Exactly solvable pieces for the spin-1 Heisenberg model on a bond-depleted dice lattice, J = (1, 1, 1, 1)

Spins 1 sit on an infinite dice lattice with 1/9 of its bonds removed. Its 2D cell has nine sites (A1, A2, B, C1 to C4, D1, D2), and C3(0,1) is C3 shifted by (0,1) cells. Each cell's 16 bonds form four symmetry classes:
class 1, J₁ = 1: A1–C1, A1–C2, A2–C3(0,1), A2–C4 (making three-site paths)
class 2, J₂ = 1: A1–C3, A1–C4(−1,0), A2–C1(0,1), A2–C2(1,0) (making three-site paths)
class 3, J₃ = 1: B–C1, B–C2(1,−1), B–C3(1,0), B–C4 (making four-arm stars)
class 4, J₄ = 1: A1–D1, A1–D2, A2–D1, A2–D2 (making squares)
H = Σ J Sᵢ·Sⱼ counts each bond once, with ħ = 1. Bound the ground-state energy per site, e.

Decimal bounds are rounded outwards (lower ones down, upper ones up). Gaps and percentages come from the printed numbers.

Let cₖ be the mean of ⟨S·S⟩ over class k. The classes have 4/9, 4/9, 4/9 and 4/9 bonds per site, so e = (4/9)c₁ + (4/9)c₂ + (4/9)c₃ + (4/9)c₄. An operator inequality on a small piece, averaged over its symmetry copies, constrains c₁, c₂, c₃ and c₄ in any state. Minimizing e under such constraints gives a lower bound. A piece's sites are numbered as listed, and a sum of spins shares its letter with its quantum number.

Single bonds allow −2 ≤ c₁, c₂, c₃, c₄ ≤ 1, so e ≥ −32/9, with the optimum c = (−2, −2, −2, −2).

Stars.
(a) On the four-arm star {B, C1, C4, C3(1,0), C2(1,−1)}, K = S₂+S₃+S₄+S₅ and T = S₁+K give S₁·K = (1/2)T(T+1) − (1/2)K(K+1) − 1, with minimum −5 at (K, T) = (4, 3) (next −4 at (3, 2), then −3 at (2, 1)). Its four bonds of class 3 give 4c₃ ≥ −5, which the last optimum's −8 violates.
(b) On the six-arm star {A1, C1, C2, C3, D1, D2, C4(−1,0)}, K = S₂+…+S₇ and T = S₁+K give S₁·K = (1/2)T(T+1) − (1/2)K(K+1) − 1, with minimum −7 at (K, T) = (6, 5) (next −6 at (5, 4), then −5 at (4, 3)). Its bonds 1–2, 1–3 (class 1), 1–4, 1–7 (class 2) and 1–5, 1–6 (class 4) give 2c₁ + 2c₂ + 2c₄ ≥ −7, which the last optimum's −12 violates.
By (a) and (b), e = (1/9)(4c₃) + (2/9)(2c₁ + 2c₂ + 2c₄) ≥ −5/9 − 14/9 = −19/9, now at c = (−1, −1, −5/4, −3/2).

Complete multipartite pieces.
(c) On the square {A1, A2, D1, D2} (opposite corners first), K = S₁+S₂, L = S₃+S₄ and T = K+L give K·L = (1/2)T(T+1) − (1/2)L(L+1) − (1/2)K(K+1), with minimum −6 at (K, L, T) = (2, 2, 0) (next −5 at (2, 2, 1)). Its four bonds of class 4 give 4c₄ ≥ −6, which the last optimum's −6 just meets.
They gain nothing, as c = (−1, −1, −5/4, −3/2) still satisfies all 3 inequalities kept for these pieces. The others are 2c₁ + 2c₂ ≥ −6, from equal weights on the square {A1, A2(−1,0), C2, C4(−1,0)} (opposite corners first); and 2c₂ + 2c₃ ≥ −6, from equal weights on the square {A1, B(−1,0), C3, C4(−1,0)} (opposite corners first).

Trial states give upper bounds.
Put C1, C2, C3, C4, D1 and D2 down and A1, A2 and B up in every cell. Then 4 of 4, 4 of 4, 4 of 4 and 4 of 4 bonds are antiparallel, so c = (−1, −1, −1, −1) and e ≤ −16/9 < −1.7777.
On each antiparallel bond, with i up and j down, now apply exp(−2iθ SˣᵢSʸⱼ), and write s = sin θ, u = cos θ. These gates commute, and a partner of spin S shortens a site's mean spin by u^(2S). Summing 2S over a site's partners gives m = 12 (A1, A2), 8 (B), 6 (C1, C2, C3, C4) and 4 (D1, D2). With g = uᵐ⁻¹, a gated bond's ⟨S·S⟩ is multiplied by gᵢgⱼ + s(gᵢ + gⱼ):
  c₁ = −u¹⁶ − su⁵ − su¹¹
  c₂ = −u¹⁶ − su⁵ − su¹¹
  c₃ = −u¹² − su⁵ − su⁷
  c₄ = −u¹⁴ − su³ − su¹¹
At s = 0.13, c ≈ (−1.1155, −1.1155, −1.1498, −1.1326) and e ≤ −2.0059.

Each row keeps the pieces above it, except in the last column. Gaps run from the exact fractions above to the −2.0059 of the gated state, relative to its magnitude.
pieces added | inequalities kept for these pieces (the strongest for each left side) | e ≥ | gap | e ≥ from these and single bonds
single bonds | 8 | −3.5556 | 77% | −3.5556
stars | 20 | −2.1112 | 5.2% | −2.1112
complete multipartite pieces | 3 | −2.1112 | 5.2% | −2.8889
The last column also rests on:
  for complete multipartite pieces, e = (4/9)c₃ + (1/9)(4c₄) + (2/9)(2c₁ + 2c₂) ≥ −8/9 − 2/3 − 4/3 = −26/9
Of the inequalities kept in all rows together, 18 aren't printed above, as no bound in the table needs them.

So −2.1112 ≤ e ≤ −2.0059. The gated state leaves slack 0.4008 in (a) and 0.2728 in (b). Multiplied by 1/9 and 2/9, that is 42% and 58% of the gap of 0.1053. With e ≤ −2.0059, single bonds and the lettered inequalities force c₁ ≤ 0.237; c₂ ≤ 0.237; −1.250 ≤ c₃ ≤ −1.013; −1.500 ≤ c₄ ≤ 0.737. Separable pairs have c₃ ≥ −1, so there are entangled bonds in class 3.

Varying J₂ alone also uses:
  2c₁ + 2c₂ ≥ −5, from equal weights on the four-arm star {A1, C1, C2, C3, C4(−1,0)}
  2c₁ + 2c₄ ≥ −5, from equal weights on the four-arm star {A1, C1, C2, D1, D2}
  2c₂ + 2c₄ ≥ −5, from equal weights on the four-arm star {A1, C3, D1, D2, C4(−1,0)}
The bound is then a broken line:
J₂ | optimal c | e ≥
0 to 1 | (−1, −1, −5/4, −3/2) | −5/3 − (4/9)J₂
1 to 2 | (−1, −3/2, −5/4, −1) | −13/9 − (2/3)J₂